The second S° level of three bosons on a centre of charge 4, by projecting the repulsion

Three identical spinless bosons of unit mass and charge −1 move around a fixed charge Z = 4. In the continuum and in atomic units, H = Σᵢ(pᵢ²/2 − 4/rᵢ) + Σᵢ<ⱼ 1/rᵢⱼ. The sector S° has L = 0 and odd parity, with multiplets at E₁ ≤ E₂ ≤ …. Enclose E₂.

Bounds and ranges are rounded outwards (lower ends down, upper ends up), with the blocks' levels rounded down. The shares kept and each step's gap come from the printed numbers.

Without repulsion the orbitals lie at −8/n², and S° begins with 2p3p4p and 2p3d4d at −3.38889; 2p3p5p and 2p3d5d at −3.20889. So E₂ ≥ −3.38889. As Z → ∞ the second level becomes 94.5% 2p3d4d and 5.5% 2p3p4p. The hydrogenic Slater integrals of 2p3d4d, in units of Z, are F⁰ = 207677/1953125, F² = 14502/390625, G¹ = 0.03737, G³ = 0.02180 for 2p3d; F⁰ = 14233/236196, F² = 773/59049, G¹ = 19120/1594323, G³ = 3920/531441 for 2p4d; F⁰ = 0.05330, F² = 0.01800, F⁴ = 0.009452, G⁰ = 0.005230, G² = 0.007196, G⁴ = 0.005864 for 3d4d.

For a projector P on pair functions, Cauchy–Schwarz gives 1/r₁₂ ≥ P(P r₁₂ P)⁻¹P (Bazley). With a single function this replaces ⟨1/r₁₂⟩ by 1/⟨r₁₂⟩. At Z = 4 the three pairs of 2p3d4d S° are:
pair | number | ⟨1/r₁₂⟩ | ⟨r₁₂⟩ | share kept
2p3d D° | 1 | F⁰ − F²/5 − G¹/5 + 3G³/35 = 0.3732 | 3.038 | 88%
2p4d D° | 1 | F⁰ − F²/5 − G¹/5 + 3G³/35 = 0.2235 | 5.448 | 82%
3d4d Pᵉ | 1 | F⁰ + F²/7 − 4F⁴/21 − G⁰ − G²/7 + 4G⁴/21 = 0.1957 | 5.909 | 86%
Summed over pairs, that keeps 0.682 of a repulsion of 0.792. With 2p3p4p mixed in, the first-order repulsion is 0.19964Z = 0.799.

Let P cover all pairs from 2p–4p, 3d–4d, so that a boson outside this set feels no repulsion. Lower all omitted orbitals of each l to the first of them, written for instance ≥4f (Fox). This comparison Hamiltonian splits into blocks. The inner block, with all three in the set, has four states, starting at −2.76527 and −2.67569. The others have infinitely degenerate levels. Here are the lowest few, one for each symmetry of the core, which is named by its largest component:
2p + ≥4f, ≥4f: −2.00000 − 8/16 − 8/16 ≥ −3.00000
2p3p Pᵉ + ≥5p: −2.59395 − 8/25 ≥ −2.91395
2p3d D° + ≥5d: −2.55360 − 8/25 ≥ −2.87360
3d4d Fᵉ + ≥4f: −1.22219 − 8/16 ≥ −1.72219
The first undercuts −2.67569, so E₂ ≥ −3.00000.

Next we add hydrogenic shells or compact orbitals r^(l+j) exp(−2.4r), j = 0, 1, …, whose one-boson levels are also replaced by lower bounds. Compact (1,1) means one s and one p in all. At each step E₂ lies above the lesser of the two block columns, and below full CI in the same orbitals, all verified in interval arithmetic. Gaps are relative to 0.69202, the best CI energy's rise above −3.38889, and times leave out the integrals and the other moves.
step | added | states | inner block's second level | lowest other block | CI | gap | seconds | other moves tried, and their gaps
1 | 2p–4p, 3d–4d | 4 | −2.67569 | 2p + ≥4f, ≥4f at −3.00000 | −2.59375 | 59% | 0.03 | –
2 | 5p–6p, 5d–6d, 4f | 46 | −2.70978 | Pᵉ + ≥7p at −2.75488 | −2.69301 | 8.9% | 0.02 | –
3 | 7p–8p, 7d | 115 | −2.70936 | Pᵉ + ≥9p at −2.68981 | −2.69362 | 2.3% | 0.03 | –
4 | compact (1,1) | 146 | −2.70855 | Pᵉ + ≥9p at −2.68767 | −2.69397 | 2.1% | 0.04 | 9p, 8d: 2.2%
5 | compact (2,2,1) | 234 | −2.70500 | Pᵉ + ≥9p at −2.68385 | −2.69500 | 1.4% | 0.08 | 9p, 8d: 2.1%
6 | compact (3,3,2,1) | 382 | −2.69992 | Pᵉ + ≥9p at −2.68323 | −2.69579 | 0.60% | 0.1 | 9p, 8d: 1.4%; 5f: 0.89%
7 | 5f | 424 | −2.69847 | Pᵉ + ≥9p at −2.68318 | −2.69658 | 0.27% | 0.07 | compact (5,4,3,2): 0.36%; 9p, 8d: 0.60%
8 | compact (5,4,3,2) | 655 | −2.69785 | Pᵉ + ≥9p at −2.68292 | −2.69677 | 0.16% | 0.07 | 9p, 8d: 0.27%
9 | compact (7,6,5,4,3) | 1593 | −2.69724 | Pᵉ + ≥9p at −2.68281 | −2.69687 | 0.053% | 0.1 | 9p, 8d: 0.15%
10 | 9p, 8d | 1952 | −2.69724 | Pᵉ + ≥10p at −2.66404 | −2.69687 | 0.053% | 0.3 | –
Step 2 moves the limiting block's ≥4f to ≥5f for two bosons, worth 8(1/16 − 1/25 + 1/16 − 1/25) = 0.360, and the bound, now set by Pᵉ + ≥7p, gains 0.24512. Step 3 moves the limiting block's ≥7p to ≥9p, worth 8(1/49 − 1/81) = 0.0645, and the bound, now set by the inner block, gains 0.04552. Thus −2.69724 ≤ E₂ ≤ −2.69687, from step 10.

These diagnostics are uncertified, and use unrounded values. The last CI state's repulsion of 0.536 comes mainly from the pair symmetries below. The fourth column is the share that the projection misses in each step's own CI state. The last is how far the second inner level, whichever state that then is, falls if this symmetry's repulsion is dropped.
symmetry | pairs | repulsion | missed at steps 1–10 | fall
D° | 1.19 | 0.279 | 10%, 2.7%, 2.6%, 2.5%, 1.5%, 0.34%, 0.27%, 0.20%, 0.043%, 0.043% | 0.388
Pᵉ | 1.81 | 0.257 | 11%, 2.7%, 2.4%, 1.7%, 0.90%, 0.68%, 0.20%, 0.13%, 0.080%, 0.080% | 0.512
In all 3.3×10⁻⁴ is missed, 63% of it in Pᵉ pairs, against a last gap of 0.00037. Traces aside, the CI state (in brackets, the inner block's) has 1.807 (1.755) p, 1.188 (1.241) d and 0.005 (0.005) f bosons, and in unscreened orbitals it includes 35% (37%) 2p3d4d, 22% (23%) 2p3d5d, 20% (18%) 2p3p6p and 18% (17%) 2p3p5p. At Z = 4 these occupations aren't those of 2p3d4d, the leading configuration at large Z.

Only a core of unnatural parity couples with a free boson to S°. The S° continuum starts at the lowest Pᵉ level of two bosons, which a separate calculation puts in [−2.58400, −2.58399]. So E₂ is bound by 0.11287 to 0.11325. Step 10's other eigenvalues put E₁ in [−2.77194, −2.77184]. With the inner block's next level in place of its second, the lower bound on E₃ first clears −2.69687 at step 4, with −2.69636, and reaches −2.68906 at step 9, which proves E₃ − E₂ ≥ 0.00781.

Beyond first order, Δ = E₂ + (61/288)Z² − 0.19964Z lies in [−0.10692, −0.10654]. Projection and CI at other charges give:
Z = 6 (2p–7p, 3d–7d, 4f–5f + 25 compact): E₂ in [−6.5302, −6.5289], Δ in [−0.1031, −0.1017]
Z = 10 (2p–7p, 3d–7d, 4f–5f + 25 compact): E₂ in [−19.2867, −19.2843], Δ in [−0.1026, −0.1001]